Stability against breakup of an exciton on a neutral double donor with hole mass 1.25 and electron mass 1

Five point charges move in continuous three-dimensional space, with H = Σ pᵢ²/2mᵢ + Σᵢ<ⱼ qᵢqⱼ/rᵢⱼ and ħ = 1. Particles 1 to 5 have charges +2, +1, −1, −1, −1 and masses ∞, 1.25, 1, 1, 1. E is the bottom of the spectrum. No exclusion principle is imposed, as if identical particles were bosons or all had different internal states. Labels such as 13 name groups of particles. Is there a bound state, and by how much?

All bounds are rounded outwards (lower ones down, upper ones up), with T and the required −V rounded up. Percentages come from the printed numbers and, except the first trial function's, are rounded down.

By the HVZ theorem the continuum starts at the lowest breakup into two fragments. A trial energy proves binding only against lower bounds on those. A fragment with no attraction counts as 0, and a pair with attraction −g/r and ν = 1/mᵢ + 1/mⱼ has −g²/(2ν). Triples are bounded below by a verified local energy (Barta) or by their pairs, and quadruples by a splitting into triples. Upper bounds come from Gaussians or from their own breakups. Rounded outwards:
13, 14, 15: g = 2, ν = 1, energy −2
23, 24, 25: g = 1, ν = 1.8, energy [−0.2778, −0.2777]
123, 124, 125: [−2.0036, −2.0000], not shown to be below its pair 13
134, 135, 145: [−2.9118, −2.9037], at least 45% below its pair 13
234, 235, 245: [−0.2924, −0.2906], at least 4.6% below its pair 23
1234, 1235, 1245: [−2.9348, −2.9037]
1345: [−3.1742, −3.0511]
2345: [−0.4174, −0.2906]

The breakups, up to symmetry, are:
fragments | their charges | energy
134 + 25 | 0, 0 | [−3.1896, −3.1814]
1345 + 2 | −1, +1 | [−3.1742, −3.0511]
1234 + 5 | +1, −1 | [−2.9348, −2.9037]
234 + 15 | −1, +1 | [−2.2924, −2.2906]
123 + 45 | +2, −2 | [−2.0036, −2.0000]
2345 + 1 | −2, +2 | [−0.4174, −0.2906]
345 + 12 | −3, +3 | 0
The lowest is 134 + 25.

A first trial function is exp(−Σ aᵢⱼrᵢⱼ²), with a₁₃ = a₁₄ = a₁₅ = 0.48, a₂₃ = a₂₄ = a₂₅ = 0.028 and the rest zero. Its kinetic energy is (3/2)Σaν ≈ (3/2)(3 × 0.48 × 1 + 3 × 0.028 × 1.8) ≈ 2.39. Each ⟨1/r⟩ is √(8/(πΩ)), where Ω is the pair's resistance in a network of conductances aᵢⱼ: Ω₁₂ = 12.60, Ω₁₃ = Ω₁₄ = Ω₁₅ = 2.007, Ω₂₃ = Ω₂₄ = Ω₂₅ = 13.22, Ω₃₄ = Ω₃₅ = Ω₄₅ = 3.937. The potential energy is 2 × 0.4496 − 6 × 1.126 − 3 × 0.4389 + 3 × 0.8042 ≈ −4.76. The total, about −2.37, is 26% short of −3.1896.

Sums of such Gaussians, symmetrized and with every aᵢⱼ locally optimized as a random search adds terms, under a growing cap on their widths, give in ball arithmetic the upper bounds U. Margins are relative, and rounded down.
Gaussians | U | margin below −3.1896 | below −3.1814 (no proof) | seconds
1 | −2.96 | −7.20% | −6.96% | 0.03
4 | −3.28 | 2.83% | 3.09% | 0.1
12 | −3.34 | 4.71% | 4.98% | 0.8
35 | −3.3665 | 5.54% | 5.81% | 2.4
100 | −3.3696 | 5.64% | 5.91% | 7.9
300 | −3.3700 | 5.65% | 5.92% | 45

U first passes −3.1896 with four Gaussians. The system is bound, by at least 0.180. A separate splitting of H into triples gives E ≥ −3.931, so the binding energy is at most 0.750.

In the last trial state (⟨1/r⟩ is rounded so as to raise the energy, and ⟨r⟩ is uncertified):
pairs | qᵢqⱼ | ⟨1/r⟩ | ⟨r⟩ | ⟨r⟩ of the pair alone
12 | +2 | 0.48441 | 2.57 | –
13, 14, 15 | −2 | 1.4027 | 1.21 | 0.750
23, 24, 25 | −1 | 0.50833 | 2.67 | 2.70
34, 35, 45 | +1 | 0.74418 | 1.87 | –
Its potential energy is thus V ≤ −6.7398, and its kinetic energy is found to be T ≤ 0.19805/m₂ + 1.0706/m₃ + 1.0706/m₄ + 1.0706/m₅. For other masses the same state, best dilated, gives E ≤ −V²/(4T). That proves binding if it's below each breakup whose fragments don't have opposite charges, since a 1/r tail binds any that do. For a fragment of three or more, lighter particles keep the lower bound, and ones f times as heavy at worst multiply it by f. For example:
change | T | E ≤ | those breakups ≥ | verdict
m₂ × 0.5 | 3.5287 | −3.218 | −3.105 (134 + 25) | bound
m₂ × 0.9 | 3.3879 | −3.351 | −3.177 (134 + 25) | bound
m₂ × 1.1 | 3.3559 | −3.383 | −3.202 (134 + 25) | bound
m₂ × 2 | 3.2911 | −3.450 | −3.269 (134 + 25) | bound
m₃ × 0.5 | 4.4409 | −2.557 | −3.190 (134 + 25) | undecided
m₃ × 0.9 | 3.4892 | −3.254 | −3.190 (134 + 25) | bound
m₃ × 1.1 | 3.2730 | −3.469 | −3.481 (134 + 25) | undecided
m₃ × 2 | 2.8350 | −4.005 | −6.102 (134 + 25) | undecided
m₃, m₄ and m₅ × 0.5 | 6.5821 | −1.725 | −3.091 (134 + 25) | undecided
m₃, m₄ and m₅ × 0.9 | 3.7272 | −3.046 | −3.174 (134 + 25) | undecided
m₃, m₄ and m₅ × 1.1 | 3.0783 | −3.689 | −3.496 (134 + 25) | bound
m₃, m₄ and m₅ × 2 | 1.7644 | −6.436 | −6.209 (134 + 25) | bound
At the original masses it's enough that −V ≥ 6.5575 > √(4 × 3.3703 × 3.1896). The repulsions add up to at most 3.202 and can only raise thresholds, so they could all be 5.6% stronger.